BHe⁶⁺ at a bond length of 1: a lower bound from the local energy, built term by term

An electron moves around two fixed nuclei on the z axis: A, of charge 5, at z = −0.5, and B, of charge 2, at z = 0.5. The boron nucleus is A, not B. The electron's distances are a from A and b from B. E is the ground-state energy. In atomic units, without the constant Coulomb energy between A and B,
  H = −∇²/2 + V, with V = −5/a − 2/b.
A large variational calculation gives E ≈ −14.5183 (computed), and the continuum starts at 0. The task is to prove a lower bound without a basis set.

The configurations are |a − b| ≤ 1 ≤ a + b. Let c = (a² + b² − 1)/(2ab), the cosine of the angle between the directions to A and B. The lowest state is unique and has no nodes, so it is a function of a and b. With Δ = ∇²,
  |∇a|² = 1, |∇b|² = 1, ∇a·∇b = c, Δa = 2/a, Δb = 2/b.

The local energy of φ = exp(−S) is
  W = Hφ/φ = V + ΔS/2 − |∇S|²/2.
For any state ψ of this form, integration by parts gives ⟨ψ|H − W|ψ⟩ = ∫|∇ψ − ψ∇φ/φ|²/2 ≥ 0, so E ≥ inf W (Barta's inequality). Here S must be finite inside the region. It may have cusps, but no kink across a surface, which would add a delta function to W. W is concave in the coefficients of S, so optimizing them is a convex problem with one constraint for each configuration, and only a few constraints are active. Adding a multiple of f to S changes W at the rate Δf/2 − ∇S·∇f. It can raise the best bound by at most its coefficient times the sum of these rates, weighted by the active constraints' Lagrange multipliers. Limits are for ε → 0⁺. Where W diverges, the constraint is that its leading coefficient is not negative, and the rates are those of that coefficient. The rates use the printed coefficients. Multipliers and optimized values are only computed. The multipliers add up to 1, apart from those where W diverges, and negligible ones are left out. “Proved” means that W ≥ the bound, with its denominators cleared, was verified rigorously for all configurations by Bernstein subdivision. Proved bounds are rounded down, and the gaps and their percentages come from the bounds and E as printed.

Start with S = αa + βb, for which
  W = (α − 5)/a + (β − 2)/b − α²/2 − β²/2 − αβc.
With β = 2 and α = 5, E ≥ −24.5 is proved, which leaves a gap of 10 to the computed E.
At the optimum, the active constraints are:
  (1) a = 0.5, b = 1.5 (on the axis, on the side of A): W = −α²/2 − αβ − β²/2 + 2α + 2β/3 − 34/3, multiplier 1
  (2) a = 1 + ε, b = ε (at B): εW → β − 2, multiplier 6.3
  (3) a = ε, b = 1 + ε (at A): εW → α − 5, multiplier 5
Constraint (1) lies on a = b − 1, where
  W = (β − 2)/b − (α + β)²/2 + (α − 5)/(b − 1).

Each new term comes from a scan of simple ones, with constants sized from the variational wave function. Every candidate in turn is added, with all the coefficients roughly optimized, and one is picked by how much of the gap it closes, with a penalty for a long Δf. The other candidates shown are sampled afterwards, favouring those that gain, but leaving out any that beat it or nearly tie. Pairs of the candidates shown are tried too, though some may be skipped. A pair is kept only if it looks clearly better than those tried that include the term picked and have no tiny coefficient. The search also tries dropping a term that it added earlier, or changing any constant in it. These tries are reported only when they are adopted.

Round 1. About 50 candidates are tried for a term γf, including these:
  f = (a − b)², Δf = 12 − 4a/b − 4b/a − 4c.
  f = b/(1 + a), Δf = 2/(b(1 + a)) − 2b/(a(1 + a)²) − 2c/(1 + a)² + 2b/(1 + a)³.
  f = ab/(a + b), Δf = −2(ab − a⁴ − a³b − ab³ − b⁴)/(ab(a + b)³).
  f = ln(3 + b²), Δf = 6/(3 + b²) − 4b²/(3 + b²)².
  f = ln(2 + a − b), Δf = 2/(a(2 + a − b)) − 2/(b(2 + a − b)) + 2(c − 1)/(2 + a − b)².
  f = ab/(1 + a + b), Δf = −(1 − 3a² + 2ab − 3b² − 2a³ − 2b³)/(ab(1 + a + b)²).
  f = (a − b)⁶, Δf = 12(a − b)⁵/a − 12(a − b)⁵/b + 60(1 − c)(a − b)⁴.
With all the coefficients optimized again:
  f | rates at (1), (2), (3) | weighted sum | best γ | bound
  (a − b)² | −2.7, −2, −2 | −25 | −0.47 | −15.3
  b/(1 + a) | −0.89, 0.5, −1 | −2.7 | −3.3 | −18.5
  ab/(a + b) | −3.3, 1, 1 | 8 | 2.5 | −16.1
  ln(3 + b²) | −3.6, 0, 0 | −3.6 | no gain (meaning under about 1% of what is left to gain)
  ln(2 + a − b) | 1.3, −0.33, 1 | 4.2 | 2.9 | −16.3
  ab/(1 + a + b) | −2.6, 0.5, 0.5 | 3.1 | 4.0 | −15.7
  (a − b)⁶ | −8, −6, −6 | −76 | −0.17 | −16.9
Keep (a − b)², so that S = αa + βb + γ(a − b)².
With γ = −0.48, β = 1.05 and α = 4.2, E ≥ −15.29 is proved, which leaves a gap of 0.77.
At the optimum, the active constraints are:
  (1) a = 0.19, b = 1.018 (on the side of A): multiplier 0.95
  (2) a = 1.1, b = 0.1 (on the axis, on the side of B): multiplier 0.05
Constraint (2) lies on a = 1 + b, where
  W = (β − 2γ − 2)/b − (α + β)²/2 + (α + 2γ − 5)/(1 + b).

Round 2. About 50 candidates are tried for a term δf, including these:
  f = (a − b)⁶.
  f = ab/(a + b).
  f = a/(1 + b), Δf = 2/(a(1 + b)) − 2a/(b(1 + b)²) − 2c/(1 + b)² + 2a/(1 + b)³.
  f = (a − b)³, Δf = −6a²/b + 30a + 6b²/a − 30b − 12ac + 12bc.
  f = a/(3 + b), Δf = 2/(a(3 + b)) − 2a/(b(3 + b)²) − 2c/(3 + b)² + 2a/(3 + b)³.
With all the coefficients optimized again:
  f | rates at (1), (2) | weighted sum | best δ | bound
  (a − b)⁶ | 10, −55 | 6.8 | 0.039 | −15.02
  ab/(a + b) | −0.42, 3.4 | −0.23 | −0.21 | −15.23
  a/(1 + b) | 0.096, −8.3 | −0.32 | −0.14 | −15.25
  (a − b)³ | −3.2, −27 | −4.4 | −0.15 | −14.70
  a/(3 + b) | 0.049, −2.0 | −0.053 | −1.1 | −15.22
Keep (a − b)³, so that S = αa + βb + γ(a − b)² + δ(a − b)³.
With δ = −0.15, γ = −0.48, β = 0.62 and α = 4.51, E ≥ −14.705 is proved, which leaves a gap of 0.19.
At the optimum, the active constraints are:
  (1) a = 0.275, b = 0.939 (on the side of A): multiplier 0.751
  (2) a = 0.107, b = 1.107 (on the axis, on the side of A): multiplier 0.24
  (3) a = 1.1, b = 0.1 (on the axis, on the side of B): multiplier 0.009

Round 3. About 45 candidates are tried for a term ηf, including these:
  f = ln(a + b), Δf = 2/(a(a + b)) + 2/(b(a + b)) − 2(1 + c)/(a + b)².
  f = a²/(1 + a), Δf = 6/(1 + a) − 6a/(1 + a)² + 2a²/(1 + a)³.
  f = ab/(5 + a + b), Δf = 2a/(b(5 + a + b)) + 2b/(a(5 + a + b)) + 2c/(5 + a + b) − 2a(2 + c)/(5 + a + b)² − 2b(2 + c)/(5 + a + b)² + 4ab(1 + c)/(5 + a + b)³.
  f = a²/(0.05 + a²), Δf = −40(20a² − 3)/(1 + 20a²)³.
  f = a/(a + b), Δf = 2/(a(a + b)) − 2(2 + c)/(a + b)² − 2a/(b(a + b)²) + 4a(1 + c)/(a + b)³.
  f = 1/(a + b), Δf = −2/(ab(a + b)³).
  f = ln(1.3 + a − b), Δf = 2/(a(1.3 + a − b)) − 2/(b(1.3 + a − b)) + 2(c − 1)/(1.3 + a − b)².
With all the coefficients optimized again:
  f | rates at (1), (2), (3) | weighted sum | best η | bound
  ln(a + b) | −0.63, −1.4, −0.85 | −0.82 | −0.086 | −14.631
  a²/(1 + a) | −0.017, 1.5, −3.2 | 0.32 | 0.062 | −14.684
  ab/(5 + a + b) | −0.18, 0.78, 0.89 | 0.060 | 0.85 | −14.649
  a²/(0.05 + a²) | −6.7, 15, −0.38 | −1.4 | −0.012 | −14.687
  a/(a + b) | −1.4, 2.4, −2.9 | −0.50 | −0.052 | −14.679
  1/(a + b) | 1.0, 2.2, 1.9 | 1.3 | 0.048 | −14.639
  ln(1.3 + a − b) | −6.7, 28, −4.0 | 1.7 | 0.053 | −14.646
Keep ln(a + b), so that S = αa + βb + γ(a − b)² + δ(a − b)³ + η ln(a + b).
With η = −0.09, δ = −0.146, γ = −0.474, β = 0.705 and α = 4.58, E ≥ −14.632 is proved, which leaves a gap of 0.11.
At the optimum, the active constraints are:
  (1) a = 0.351, b = 1.015 (on the side of A): multiplier 0.88
  (2) a = 0.17, b = 0.83 (between A and B, on the side of A): multiplier 0.07
  (3) a = 0.18, b = 1.18 (on the axis, on the side of A): multiplier 0.05
  (4) a = ε, b = 1 + ε (at A): εW → α − 2γ + 3δ + η − 5, multiplier 1.8
  (5) a = 1 + ε, b = ε (at B): εW → β − 2γ − 3δ + η − 2, multiplier 0.083
Constraint (2) lies on a = 0.5 + 0.5ℓ, b = 0.5 − 0.5ℓ for some ℓ, where
  W = 4γ + 12δℓ + 2(α + η − 5)/(1 + ℓ) + 4γℓ/(1 + ℓ) + 6δℓ²/(1 + ℓ) + 2(β + η − 2)/(1 − ℓ) − 4γℓ/(1 − ℓ) − 6δℓ²/(1 − ℓ) − (α − β + 4γℓ + 6δℓ²)²/2.

Round 4. About 40 candidates are tried for a term ζf, including these:
  f = (a − b)²/(2 + (a − b)²), Δf = 4(2 − 9a² + 18ab − 9b² + a⁴ − 4a³b + 6a²b² − 4ab³ + b⁴)/(ab(2 + a² − 2ab + b²)³).
  f = (a − b)⁵, Δf = 10(a − b)⁴/a − 10(a − b)⁴/b + 40(1 − c)(a − b)³.
  f = ln(1 + b), Δf = 2/(b(1 + b)) − 1/(1 + b)².
  f = a/(1 + b).
With all the coefficients optimized again:
  f | rates at (1), (2), (3), (4), (5) | weighted sum | best ζ | bound
  (a − b)²/(2 + (a − b)²) | 0.976, 2.53, −2.09, −0.444, −0.444 | 0.095 | 0.76 | −14.570
  (a − b)⁵ | −6.4, −16, 24, 5, −5 | 3.0 | 0.028 | −14.565
  ln(1 + b) | −0.26, 3.1, −2.1, 0, 1 | −0.034 | no gain
  a/(1 + b) | −1.05, 0.646, 0.155, 0.5, −1 | −0.054 | no gain
Keep (a − b)⁵, so that S = αa + βb + γ(a − b)² + δ(a − b)³ + η ln(a + b) + ζ(a − b)⁵.
With ζ = 0.03, η = −0.09, δ = −0.224, γ = −0.48, β = 0.6112 and α = 4.659, E ≥ −14.568 is proved, which leaves a gap of 0.050.
At the optimum, the active constraints are:
  (1) a = 0.435, b = 0.932 (on the side of A): multiplier 0.58
  (2) a = 0.226, b = 1.142 (on the side of A): multiplier 0.33
  (3) a = 0.0425, b = 0.9575 (between A and B, on the side of A): multiplier 0.09
  (4) a = 1 + ε, b = ε (at B): εW → β − 2γ − 3δ − 5ζ + η − 2, multiplier 0.036

Round 5. About 40 candidates are tried for a term κf, including these:
  f = a², Δf = 6. It makes ε²W → −2κ² at a = 1/ε + 1, b = 1/ε, so κ = 0.
  f = a²/(0.1 + a²), Δf = 6/(0.1 + a²) − 14a²/(0.1 + a²)² + 8a⁴/(0.1 + a²)³.
  f = ln(1.1 + a − b), Δf = 2/(a(1.1 + a − b)) − 2/(b(1.1 + a − b)) + 2(c − 1)/(1.1 + a − b)².
  f = ln(0.05 + a²), Δf = 6/(0.05 + a²) − 4a²/(0.05 + a²)².
  f = (a − b)²/(2 + (a − b)²).
  f = b/(0.1 + a), Δf = 2/(b(0.1 + a)) − 2b/(a(0.1 + a)²) − 2c/(0.1 + a)² + 2b/(0.1 + a)³.
  f = ln(a² + b²), Δf = 4(1 + a² + b²)/(a² + b²)².
With all the coefficients optimized again:
  f | rates at (1), (2), (3), (4) | weighted sum | best κ | bound
  a²/(0.1 + a²) | −4.7, −2.9, 24, 0 | −1.5 | −0.0012 | −14.564
  ln(1.1 + a − b) | −7.7, 1.8, 10, −0.48 | −3.0 | −0.0023 | −14.560
  ln(0.05 + a²) | −12, −3.1, 49, 0 | −3.6 | −0.0013 | −14.564
  (a − b)²/(2 + (a − b)²) | 1.64, −0.948, −5.96, −0.444 | 0.086 | 0.51 | −14.531
  b/(0.1 + a) | 15, 25, −460, 0.91 | −24 | no gain
  ln(a² + b²) | −1.4, −5.2, 14, 0 | −1.3 | no gain
Keep (a − b)²/(2 + (a − b)²), so that S = αa + βb + γ(a − b)² + δ(a − b)³ + η ln(a + b) + ζ(a − b)⁵ + κ(a − b)²/(2 + (a − b)²).
With κ = 0.5, ζ = 0.02, η = −0.09, δ = −0.253, γ = −0.5912, β = 0.4722 and α = 4.7895, E ≥ −14.5314 is proved, which leaves a gap of 0.013.

In all, S = 4.7895a + 0.4722b − 0.5912(a − b)² − 0.253(a − b)³ − 0.09 ln(a + b) + 0.02(a − b)⁵ + 0.5(a − b)²/(2 + (a − b)²)
gives E ≥ −14.5314. The gap is 0.13% of the first one, and 0.090% of the binding energy. Optimized, all the terms give −14.5310, and leaving out one that was added earlier would give:
  without (a − b)²: −14.72
  without (a − b)³: −14.73
  without ln(a + b): −14.598
  without (a − b)⁵: −14.570